Boundary terms in a cluster bound for the t–J model on a two-dimensional net with 7-rings and five sites per cell at n = 9/10

Spin-½ electrons move on an infinite two-dimensional lattice with sites A, B, C, D and E in each cell, and the operators c are projected so that no site is doubly occupied. Each cell's bonds, with the far end's cell offset in brackets, are of three types:
  α: A–B, A–C, B–D, C–D(0,1)
  β: B–E, C–E(1,1)
  γ: B–C(1,0)
Coordination numbers are 2 for A, D and E, and 4 for B and C.

  H = Σ_bonds [−t T_ij + J(S_i·S_j − (1/4) n_i n_j)],

with T_ij = Σ_σ (c†_iσ c_jσ + h.c.), n_i = n_i↑ + n_i↓ and S_i the spin at i. Here t = 1 and J = 1.5. There are n = 9/10 electrons per site, or 9/2 per cell, and e is the ground-state energy per site.

Take the cluster A00 B00 C00 C10 D11 E11, with sites numbered 1 to 6 in that order. Sites are named by position, so B10 is site B of cell (1,0). Which equalities between the means of equivalent operators raise its lower bound on e most, once the weights of H's own terms are optimized?

Bounds are rounded outwards (lower ones down, upper ones up). Gaps and percentages come from the printed numbers.

Averaging a ground state over the lattice's symmetries keeps its energy and gives equivalent terms equal means. The equivalent sites are A ~ D and B ~ C. So if a cluster operator h has the same total coefficient, for each type of term, as one cell of H − μ Σ n_i, then 5e − 4.5μ = ⟨h⟩, which is at least the lowest level λ of h over all sectors of particle number and Sᶻ. Each bound has its own best μ, and a cluster's means refer to a mixture of the lowest states of h with the right density. The cluster has the bonds α 12 13 45, β 36, γ 24. Equal weights give
  h = −(4/3)(T_12 + T_13 + T_45) − 2 T_36 − T_24 + 2(S_1·S_2 + S_1·S_3 + S_4·S_5) − 0.5(n_1 n_2 + n_1 n_3 + n_4 n_5) + 3 S_3·S_6 − 0.75 n_3 n_6 + 1.5 S_2·S_4 − 0.375 n_2 n_4 − μ[(n_1 + n_5 + n_6) + (2/3)(n_2 + n_3 + n_4)],
and e ≥ −1.5909 at μ ≈ −0.46. The largest sector has 90 states. Some of the means that should agree are (uncertified)
  T_12 0.145, T_13 0.159, T_45 0.211;
  S_1·S_2 −0.518, S_1·S_3 −0.199, S_4·S_5 −0.552;
  n_1 n_2 0.818, n_1 n_3 0.824, n_4 n_5 0.775;
  n_1 0.888, n_5 0.857;
  n_2 0.911, n_3 0.932, n_4 0.911.
The optimized weights, at μ = −0.07, round to
  h = −2.53 T_12 − 0.79 T_13 − 0.68 T_45 − 2 T_36 − T_24 + 1.91 S_1·S_2 + 3.49 S_1·S_3 + 0.6 S_4·S_5 + 3 S_3·S_6 + 1.5 S_2·S_4 − 1.08 n_1 n_2 + 0.11 n_1 n_3 − 0.53 n_4 n_5 − 0.75 n_3 n_6 − 0.375 n_2 n_4 − 0.13 n_1 + 0.27 n_5 − 0.66 n_2 + 0.83 n_3 − 0.03 n_4 + 0.07 n_6.
With 0, 1, 2, … electrons the lowest levels are about 0.00, −3.22, −5.45, −6.52, −7.24, −7.302, −7.301. The proved minimum gives e ≥ [−7.3025 − 0.07 × 4.5]/5 = −1.5235. A separate certificate, not shown, has less rounded coefficients, and its own minimum over all particle numbers gives −1.5234.

Upper bounds come from trial states. Uncorrelated sites, filled at random, have energy −0.42525. A Fermi sea with one fixed spin direction on each site in a tripled cell (hardly any net spin, densities that differ by up to 0.39 on equivalent sites) gives e ≤ −0.9162. Separate strips holding 13/14 of the bonds, in matrix-product states of bond dimension 120, give e ≤ −1.1842. A gap is the distance from a lower bound to −1.1842, relative to the energy −0.42525 + 1.1842 ≈ 0.7590 gained over the uncorrelated sites.

If operators F and G are equivalent in the lattice, a multiple of F − G may be added to h, and the best one forces ⟨F⟩ = ⟨G⟩. We write S_ij = ½ c†_i σ c_j + h.c. (σ being the Pauli matrices). For the five types of operator whose means disagree most, among simple ones on up to three orbitals, imposing just the most violated relation gives
  S_1·S_6 − S_5·S_6, with mean 0.189: e ≥ −1.4983;
  n_4 S_1·S_6 − n_2 S_5·S_6, with mean 0.181: e ≥ −1.4999;
  n_2 S_1·S_6 − n_4 S_5·S_6, with mean 0.180: e ≥ −1.4999;
  n_5 S_1·S_6 − n_1 S_5·S_6, with mean 0.170: e ≥ −1.5010;
  S_4·S_6 − S_2·S_6, with mean 0.165: e ≥ −1.5087.
Each step below makes such trials and keeps the best, reoptimizing all coefficients. An arrow is a translation, and ~ another symmetry.
step | F | G | their sites | ⟨F⟩, ⟨G⟩ before | both after | lower bound | its rise as a share of the starting gap
1 | S_1·S_6 | S_5·S_6 | A00 E11 ~ D11 E11 | 0.112, −0.077 | 0.088 | −1.4983 | 7.4%
2 | n_4 T_16 | n_2 T_56 | C10 A00 E11 ~ B00 D11 E11 | 0.176, 0.122 | 0.161 | −1.4954 | 0.9%
3 | n_1 S_4·S_6 | n_5 S_2·S_6 | A00 C10 E11 ~ D11 B00 E11 | −0.034, −0.090 | −0.054 | −1.4933 | 0.6%
4 | S_1·S_56 | S_5·S_16 | A00 D11 E11 ~ D11 A00 E11 | 0.024, 0.005 | 0.012 | −1.4917 | 0.5%
5 | S_6·S_25 | S_6·S_14 | E11 B00 D11 ~ E11 A00 C10 | 0.022, 0.007 | 0.014 | −1.4906 | 0.3%
6 | n_1 T_26 | n_5 T_46 | A00 B00 E11 ~ D11 C10 E11 | −0.127, −0.159 | −0.139 | −1.4896 | 0.3%
7 | S_2·S_13 | S_3·S_12 | B00 A00 C00 ~ C00 A00 B00 | −0.067, −0.076 | −0.072 | −1.4888 | 0.2%
8 | S_5·S_14 | S_1·S_25 | D11 A00 C10 ~ A00 B00 D11 | 0.026, 0.018 | 0.022 | −1.4885 | 0.1%
9 | n_4 S_2·S_6 | n_2 S_4·S_6 | C10 B00 E11 ~ B00 C10 E11 | −0.035, −0.043 | −0.039 | −1.4880 | 0.1%

Optimizing the weights of H's terms imposes 9 relations and gives −1.5234. Whole families add to that:
family | more relations | lower bound | share of that gap closed
+ n_k S_i·S_j | 15 | −1.4944 | 8.5%
+ S_i·S_j | 3 | −1.4958 | 8.1%
+ S_k·S_ij | 15 | −1.5082 | 4.5%
+ T_ij | 3 | −1.5144 | 2.7%
+ n_k T_ij | 15 | −1.5144 | 2.7%
+ the families on up to two orbitals together | 9 | −1.4924 | 9.1%
+ the families on up to three orbitals together | 58 | −1.4872 | 11%
The single families' largest mismatches at the optimized weights are n_4 S_1·S_6 0.093 against n_2 S_5·S_6 −0.088; S_1·S_6 0.112 against S_5·S_6 −0.077; S_4·S_56 0.042 against S_2·S_16 −0.005; T_14 0.143 against T_25 0.064; n_5 T_14 0.143 against n_1 T_25 0.064.
The families n_i n_j and n_k n_i n_j, with seven relations in all, gain next to nothing alone and have no row. The last row took 0.2 s from a warm start, and the nine chosen relations reach 98% of its gain over their starting point.

The gap 0.3030 of the best bound splits among the terms of H by the difference of their uncertified means:
term | coefficient per site | mean in the bound | in the best trial state | part of the gap
T_ij on α bonds | −0.8 | 0.1890 | 0.1383 | 0.041
S_i·S_j on α bonds | 1.2 | −0.3566 | −0.3062 | 0.060
T_ij on β bonds | −0.4 | 0.2075 | 0.1522 | 0.022
S_i·S_j on β bonds | 0.6 | −0.4201 | −0.2838 | 0.082
T_ij on γ bonds | −0.2 | 0.2042 | 0.0784 | 0.025
S_i·S_j on γ bonds | 0.3 | −0.3762 | −0.0992 | 0.083
Three smaller terms, not listed, make up −0.010.

Result: −1.4872 ≤ e ≤ −1.1842, a gap of 40%. The lower bound comes from adding the families on up to three orbitals together, by a separate certificate that is not shown. The best mean-field energy found, −0.9162, is too high by 0.2680 to 0.5710.